Klein–Gordon levels of a spinless particle in the cut-off Coulomb potential, from both sides

In the continuum in three dimensions (ħ = c = 1, unit mass), (E − V)²ψ = (1 − ∇²)ψ with V = −1.2/(r + 0.2). Bound the lowest positive E for ℓ = 0, ℓ = 1 and ℓ = 2. Errors are relative to the binding energy 1 − E.

Bounds are rounded outwards (lower ones down, upper ones up). Errors come from the printed numbers.

In each sector, and for any φ(r), completing a square gives 1 − ∇² ≥ M = 1 + φ′ + (2ℓ + 2)φ/r − φ². A solution needs (E − V)² ≥ M somewhere, and V ≤ 0, so E ≥ inf L with L = V + √M. From above, a trial energy E < 1 is at or above the level once ⟨(E − V)²⟩ ≥ 1 + ⟨p²⟩ in some state, so any reduced radial function u gives E ≤ ⟨V⟩ + √(1 + ⟨p²⟩ − ⟨V²⟩ + ⟨V⟩²). From a simple start, and with coefficients from convex optimization, each step adds the term that does best and can be rounded and proved in interval arithmetic, with near ties going to the shorter formula. A few of the others, picked by rank, are compared with it, using unrounded and uncertified optima. The tables give L at a few radii, the lower bound's error, and the time to round and prove it. Errors are measured from the middle of a validated node count's interval.

Take ℓ = 0.
1. With φ = 0.99, M = 1.98/r + 0.0199 and L ≥ 0.141, tightest at r ≈ 0.22 and ∞.
2. Adding 1/(5 + r) removes 90% of the error. That gain would be 99.8% as large with e^(−0.2r) and 51% with r/(0.05 + r). With φ = 0.6 + 3.5/(5 + r), M = 1.2/r + 0.64 + 7/(r(5 + r)) − 4.2/(5 + r) − 15.75/(5 + r)² and L ≥ 0.358, tightest at r ≈ 0.43 and 1.9.
3. Adding r/√(0.04 + r²) removes 78% of the error. That gain would be 78% as large with r e^(−10r) and 3.3% with r e^(−5r). With φ = −0.34 + 3.85/(5 + r) + 0.858r/√(0.04 + r²), φ′ + 2φ/r = −0.68/r + 3.85(10 + r)/(r(5 + r)²) + 4.29(3 + 50r²)/(1 + 25r²)^(3/2) and L ≥ 0.3771, tightest at r ≈ 0.38 and 1.5.
4. Adding r/(4 + r²) removes 68% of the error. That gain would be 92% as large with r e^(−0.5r) and 37% with 1/(0.2 + r). With φ = −0.133 + 2.65/(5 + r) + 0.91r/√(0.04 + r²) − 0.263r/(4 + r²), φ′ + 2φ/r = −0.266/r + 2.65(10 + r)/(r(5 + r)²) + 4.55(3 + 50r²)/(1 + 25r²)^(3/2) − 0.263(12 + r²)/(4 + r²)² and L ≥ 0.3807, tightest at r ≈ 0.57 and 2.4.
A node count gives 0.382418 < E < 0.382419.
step | L(0.1) | L(0.43) | L(0.93) | L(1.8) | L(4) | error | time
1 | 0.452 | 0.246 | 0.404 | 0.458 | 0.432 | 39% | 20 ms
2 | 0.994 | 0.358 | 0.368 | 0.359 | 0.402 | 4.0% | 50 ms
3 | 0.3882 | 0.3779 | 0.3807 | 0.3784 | 0.4443 | 0.86% | 0.2 s
4 | 0.3829 | 0.3817 | 0.3810 | 0.3807 | 0.3843 | 0.28% | 0.3 s
u = r e^(−1.1r) has ⟨p²⟩ = 1.21, ⟨V⟩ ≈ −0.993044 and ⟨V²⟩ ≈ 1.301831, so the root is about 1.376338 and E ≤ 0.38330 (0.14%). u = r e^(−1.13√(r² + 0.01)) has ⟨p²⟩ ≈ 1.252981, ⟨V⟩ ≈ −1.008425 and ⟨V²⟩ ≈ 1.333836, so the root is about 1.391426 and E ≤ 0.38301 (0.096%). The Schrödinger level, near 0.5472 with its rest mass, is too high by about 27%.

Take ℓ = 1. As V ≥ −1.2/r, N = ½ + √(2.25 − 1.44) ≈ 1.40000 gives E ≥ N/√(N² + 1.44) ≥ 0.759 (33%).
1. With φ = 0.69, M = 2.76/r + 0.5239 and L ≥ 0.716, tightest at r ≈ 0.32 and ∞.
2. Adding 1/(1 + r) removes 99.8% of the error. That gain would be 99% as large with r/(2 + r). With φ = 0.5715 + 0.317/(1 + r), M = 2.286/r + 0.67338775 + 1.268/(r(1 + r)) − 0.362331/(1 + r) − 0.417489/(1 + r)² and L ≥ 0.81842, tightest at r ≈ 4.1.
3. Adding r e^(−5r) removes 60% of the error. That gain would be 74% as large with e^(−5r). With φ = 0.5722 + 0.3115/(1 + r) − 0.49r e^(−5r), M = 2.2888/r + 0.67258716 + 1.246/(r(1 + r)) − 0.3564806/(1 + r) − 0.40853225/(1 + r)² − 2.45e^(−5r) + 3.010756r e^(−5r) + 0.30527r e^(−5r)/(1 + r) − 0.2401r²e^(−10r) and L ≥ 0.818563, tightest at r ≈ 1.7 and 4.5.
A node count gives 0.8186567 < E < 0.8186568.
step | L(0.8) | L(1.9) | L(3.4) | L(5.5) | L(9) | error | time
1 | 0.793 | 0.834 | 0.822 | 0.802 | 0.781 | 57% | 30 ms
2 | 0.82022 | 0.81857 | 0.81844 | 0.81849 | 0.81881 | 0.13% | 80 ms
3 | 0.819011 | 0.818576 | 0.818592 | 0.818587 | 0.818780 | 0.052% | 0.2 s
u = r² e^(−0.64r) has ⟨p²⟩ = 0.4096, ⟨V⟩ ≈ −0.354717 and ⟨V²⟩ ≈ 0.157951, so the root is about 1.173658 and E ≤ 0.81895 (0.16%). u = r^1.88 e^(−0.605r) has ⟨p²⟩ ≈ 0.4147832, ⟨V⟩ ≈ −0.3560947 and ⟨V²⟩ ≈ 0.1614532, so the root is about 1.1747908 and E ≤ 0.818697 (0.022%).

Take ℓ = 2. As V ≥ −1.2/r, N = ½ + √(6.25 − 1.44) ≈ 2.69317 gives E ≥ N/√(N² + 1.44) ≥ 0.9134 (7.9%).
1. With φ = 0.5, M = 3/r + 0.75 and L ≥ 0.866, tightest at r ≈ 0.36 and ∞.
2. Adding 1/(0.5 + r) removes 99.9% of the error. That gain would be 99.9% as large with r/(1 + r). With φ = 0.39255 + 0.185/(0.5 + r), M = 2.3553/r + 0.8459044975 + 1.11/(r(0.5 + r)) − 0.1452435/(0.5 + r) − 0.219225/(0.5 + r)² and L ≥ 0.919726, tightest at r ≈ 6.2 and ∞.
3. Adding r/√(1 + r²) removes 97% of the error. That gain would be 94% as large with 1/(1 + r). With φ = 0.3395 + 0.18745/(0.5 + r) + 0.052946r/√(1 + r²), φ′ + 6φ/r = 2.037/r + 0.7498(3 + 5r)/(r(1 + 2r)²) + 0.052946(7 + 6r²)/(1 + r²)^(3/2) and L ≥ 0.9197746, tightest at r ≈ 2.8 and 7.6.
A node count gives 0.919775963 < E < 0.919775964.
step | L(3) | L(5) | L(7.9) | L(12) | L(20) | error | time
1 | 0.9479 | 0.9311 | 0.9147 | 0.9016 | 0.8893 | 67% | 30 ms
2 | 0.920116 | 0.919741 | 0.919734 | 0.919754 | 0.919762 | 0.062% | 0.1 s
3 | 0.9197749 | 0.9197751 | 0.9197746 | 0.9197750 | 0.9197755 | 0.0017% | 0.3 s
u = r³ e^(−0.42r) has ⟨p²⟩ = 0.1764, ⟨V⟩ ≈ −0.1625800 and ⟨V²⟩ ≈ 0.0312400, so the root is about 1.0824012 and E ≤ 0.919822 (0.057%). u = r^2.85 e^(−0.395r) has ⟨p²⟩ ≈ 0.172972844, ⟨V⟩ ≈ −0.160950642 and ⟨V²⟩ ≈ 0.030906823, so the root is about 1.080727130 and E ≤ 0.91977649 (0.00066%).

Without the node counts, the best bounds above put the steps from one of these levels to the next between 0.4355 and 0.4380, and between 0.10107 and 0.10122.